Inner projections for two anyons with statistics parameter 2/5 in a trap, with dipolar repulsion

Two anyons in a plane gain the phase exp(iπα), α = 2/5, on exchange, and their wavefunction vanishes at contact. They have H = ½(p₁² + p₂² + r₁² + r₂²) + V in oscillator units, with V = 5/r³ at distance r. E is the second level with relative angular momentum α and an unexcited centre of mass.

Bounds are rounded outwards (lower ones down, upper ones up). Gaps come from the printed numbers.

Write the state as f(r) times the free r^(2/5) exp(−r²/4). On f, H = 12/5 + K + V, and means ⟨…⟩ have the weight r^(9/5) exp(−r²/2). Here Krᵏ = k rᵏ − k(k + 4/5) rᵏ⁻², so Kr = −(9/5)/r + r, Kr² = −28/5 + 2r² and Kr³ = −(57/5)r + 3r³. Its levels are 0, 2, 4, 6, … ⟨Krᵏ⟩ = 0 and ⟨r⟩ = μ = √2 Γ(19/10)/Γ(7/5) ≈ 1.532963 give ⟨r⁻¹⟩ = (5/9)μ, ⟨r²⟩ = 14/5, ⟨r³⟩ = (19/5)μ, ⟨r⁴⟩ = 336/25, ⟨r⁵⟩ = (551/25)μ, ⟨r⁶⟩ = 11424/125, ⟨r⁷⟩ = (21489/125)μ, ⟨r⁸⟩ = 502656/625 and ⟨r⁹⟩ = (1052961/625)μ.

Schwarz's inequality gives V ≥ |g⟩⟨g|/⟨g²/V⟩ for any g. Choosing g = (K − ε)f makes this weaker repulsion solvable: it lifts as many of K's levels above ε as the quadratic form G = ⟨fg⟩ + ⟨g²/V⟩ has negative directions. Try f = 1 − (5/14)r², with Kf = 2 − (5/7)r² and 1/V = r³/5:
⟨f²⟩ = ⟨1 − (5/7)r² + (25/196)r⁴⟩ = 1 − 2 + 12/7 = 5/7
⟨r³f²⟩ = ⟨r³ − (5/7)r⁵ + (25/196)r⁷⟩ = (19/5)μ − (551/35)μ + (21489/980)μ = (1957/196)μ.
So G ≈ 3.0612(ε − 2)² − 0.71429(ε − 2), negative from 2.000 to 2.233. Hence E − 12/5 ≥ 2.233.

At ε = 3.505, one of two levels must be lifted:
f = 1 − 3.9r + 7.4r² − 2.4r³
g = 7.02/r − 44.945 + 37.1295r − 11.137r² + 1.212r³
⟨fg⟩ ≈ ⟨7.02/r − 72.323 + 264.363r − 505.38305r² + 427.2726r³ − 176.2514r⁴ + 35.6976r⁵ − 2.9088r⁶⟩ ≈ −15.748
⟨g²/V⟩ ≈ ⟨9.85608r − 126.20556r² + 508.27024r³ − 698.78685r⁴ + 479.34424r⁵ − 187.19383r⁶ + 42.806935r⁷ − 5.3992176r⁸ + 0.2937888r⁹⟩ ≈ 15.731.
G ≈ −0.017 < 0, so E − 12/5 ≥ 3.505. Bazley's projection on 2, 3, 4, 8 and 16 of K's eigenfunctions gives 2.657, 3.324, 3.475, 3.5165 and 3.5169.

Building f from the first n of 1, r, r², …, with Rayleigh–Ritz in r, r², r³, …, encloses E − 12/5. Gaps are relative to V's shift of this level, about 1.52.
n | lower | upper | gap | time
3 | 2.94 | 3.54 | 39% | 10 ms
4 | 3.505 | 3.523 | 1.2% | 10 ms
6 | 3.5182 | 3.5199 | 0.11% | 20 ms
8 | 3.51827 | 3.51869 | 0.028% | 30 ms
12 | 3.518463 | 3.518500 | 0.0024% | 60 ms
16 | 3.5184923 | 3.5184956 | 0.00022% | 0.11 s
24 | 3.51849291 | 3.51849303 | 7.9×10⁻⁶% | 0.26 s
So 5.91849291 ≤ E ≤ 5.91849303.